Bounds on the charge dispersion of a superconducting island with Josephson energy −12 cos φ + 0.4 cos 2φ − 4 cos 6φ

A superconducting island has H = 4(n − g)² + V in units of its charging energy e²/2C, with V = −12 cos φ + 0.4 cos 2φ − 4 cos 6φ. The phase φ has period 2π, and n = −i d/dφ counts Cooper pairs, with no cut-off. The offset charge is g. Bound the charge dispersion, Δ, which is the ground energy at g = ½ minus that at g = 0.

Bounds, including derived ones, are rounded outwards (lower ones down, upper ones up). The relative width of Δ's interval comes from the printed numbers.

Gauging g away makes ψ periodic at g = 0 and antiperiodic at g = ½. Let E₀ be the lowest periodic level, and E₊ and E₋ the lowest even and odd antiperiodic ones, so that Δ = min(E₊, E₋) − E₀. In z = cos φ, V = −128z⁶ + 192z⁴ − 71.2z² − 12z + 3.6. Each of these states has the sign of a known function G, so μₜ = ∫zᵗ Gψ dφ are moments of a positive measure (Handy and Bessis). Write (H − E)Gh = GR, with primes for d/dz. Then ∫GRψ = 0 for h = zᵗ is their recursion, and their Hankel minors are nonnegative.
For E₀, with G = 1 and μ₀ = 1:
  R = (4z² − 4)h″ + 4zh′ + (−128z⁶ + 192z⁴ − 71.2z² − 12z + 3.6 − E)h
  −128μₜ₊₆ + 192μₜ₊₄ − 71.2μₜ₊₂ − 12μₜ₊₁ + [0.4(10t² + 9) − E]μₜ − 4t(t − 1)μₜ₋₂ = 0
  μ₆ = (18 − 5E − 60μ₁ − 356μ₂ + 960μ₄)/640
  μ₇ = (38μ₁ − 5Eμ₁ − 60μ₂ − 356μ₃ + 960μ₅)/640
  μ₈ = (−26 − 15E − 180μ₁ − 872μ₂ − 10Eμ₂ − 120μ₃ + 2168μ₄)/1280
  μ₄μ₆ − μ₅² = (18μ₄ − 5Eμ₄ − 60μ₁μ₄ − 356μ₂μ₄ + 960μ₄² − 640μ₅²)/640 ≥ 0
For E₊, with G = cos(φ/2) and μ₀ = 1:
  R = (4z² − 4)h″ + (8z − 4)h′ + (−128z⁶ + 192z⁴ − 71.2z² − 12z + 4.6 − E)h
  −128μₜ₊₆ + 192μₜ₊₄ − 71.2μₜ₊₂ − 12μₜ₊₁ + [0.2(20t² + 20t + 23) − E]μₜ − 4tμₜ₋₁ − 4t(t − 1)μₜ₋₂ = 0
  μ₆ = (23 − 5E − 60μ₁ − 356μ₂ + 960μ₄)/640
  μ₇ = (−20 + 63μ₁ − 5Eμ₁ − 60μ₂ − 356μ₃ + 960μ₅)/640
  μ₈ = (−11 − 15E − 260μ₁ − 782μ₂ − 10Eμ₂ − 120μ₃ + 2168μ₄)/1280
  μ₄μ₆ − μ₅² = (23μ₄ − 5Eμ₄ − 60μ₁μ₄ − 356μ₂μ₄ + 960μ₄² − 640μ₅²)/640 ≥ 0
For E₋, with G = sin(φ/2) and μ₀ = 1:
  R = (4z² − 4)h″ + (8z + 4)h′ + (−128z⁶ + 192z⁴ − 71.2z² − 12z + 4.6 − E)h
  −128μₜ₊₆ + 192μₜ₊₄ − 71.2μₜ₊₂ − 12μₜ₊₁ + [0.2(20t² + 20t + 23) − E]μₜ + 4tμₜ₋₁ − 4t(t − 1)μₜ₋₂ = 0
  μ₆ = (23 − 5E − 60μ₁ − 356μ₂ + 960μ₄)/640
  μ₇ = (20 + 63μ₁ − 5Eμ₁ − 60μ₂ − 356μ₃ + 960μ₅)/640
  μ₈ = (−11 − 15E − 100μ₁ − 782μ₂ − 10Eμ₂ − 120μ₃ + 2168μ₄)/1280
  μ₄μ₆ − μ₅² = (23μ₄ − 5Eμ₄ − 60μ₁μ₄ − 356μ₂μ₄ + 960μ₄² − 640μ₅²)/640 ≥ 0

An h with R > 0 contradicts this, and so excludes E. For G = 1 and E = −7.16,
  h = −z⁸ − 2z⁷ − 0.3z⁶ + 2.5z⁵ + 1.94z⁴ − 0.94z³ − 2.3z² − 2.9z − 1.7
  h′ = −8z⁷ − 14z⁶ − 1.8z⁵ + 12.5z⁴ + 7.76z³ − 2.82z² − 4.6z − 2.9
  h″ = −56z⁶ − 84z⁵ − 9z⁴ + 50z³ + 23.28z² − 5.64z − 4.6
  R = 128z¹⁴ + 256z¹³ − 153.6z¹² − 704z¹¹ − 234.72z¹⁰ + 754.72z⁹ + 445.48z⁸ − 397.2z⁷ − 214.556z⁶ + 99.748z⁵ + 29.6744z⁴ − 9.8744z³ + 1.172z² + 0.156z + 0.108
R is positive for −1 < z < 1, with minimum 0.094 at z ≈ 0.660. Here h < 0, so the local energy E + R/h is below E, and E₀ < −7.16.
For G = cos(φ/2) and E = −8,
  h = z⁶ − 1.4z⁴ + 0.8z² + 0.37z + 0.66
  h′ = 6z⁵ − 5.6z³ + 1.6z + 0.37
  h″ = 30z⁴ − 16.8z² + 1.6
  R = −128z¹² + 371.2z¹⁰ − 442.4z⁸ − 59.36z⁷ + 349.4z⁶ + 63.84z⁵ − 179.88z⁴ − 13.544z³ + 45.048z² − 6.698z + 0.436
R is positive for −1 < z < 1. As h > 0 too, the local energy E + R/h exceeds E, and E₊ > −8 (Barta).
The table has the best bounds found as more moments are used, each with an exactly checked h. Diagonalization guides the search for E.

moments up to | E₀ | E₊ | E₋ | Δ | seconds
z⁶ | [−15.7, 14.9] | [−14.7, 15.8] | [−14.7, 15.8] | ≤ 31.5 | 0.09
z⁸ | [−11.4, −3.1] | [−11.3, −3.1] | [−3.9, 5.3] | ≤ 8.3 | 0.09
z¹⁰ | [−11.2, −3.2] | [−10.7, −3.3] | [−2.7, 4.3] | ≤ 7.9 | 0.1
z¹² | [−8.3, −5.7] | [−7.76, −6.4] | [−1.0, 2.8] | ≤ 1.9 | 0.1
z¹⁶ | [−7.33, −7.21] | [−7.309, −7.218] | [0.985, 1.060] | ≤ 0.112 | 0.2
z²⁰ | [−7.27095, −7.27019] | [−7.26549, −7.26495] | [1.02317, 1.02376] | [0.0047, 0.0060] | 0.3
z²⁴ | [−7.270602, −7.270537] | [−7.265235, −7.265210] | [1.023415, 1.023499] | [0.005302, 0.005392] | 0.4
z²⁸ | [−7.27056987, −7.27056923] | [−7.26522315, −7.26522269] | [1.02345923, 1.02345959] | [0.00534608, 0.00534718] | 0.7

The last interval for Δ has a width of 2.1×10⁻⁴ times its midpoint. At g = ½ the ground state is even about φ = 0 in this gauge, and the first excitation energy lies in [8.28868192, 8.28868274].

The same method gives Δ as the capacitance is scaled, with V and the unit of energy kept.

factor | Δ
0.5 | [0.102094, 0.102117]
1 | [0.00534608, 0.00534718]
2 | [0.000083353, 0.000083399]
3 | [0.00000332379, 0.00000332395]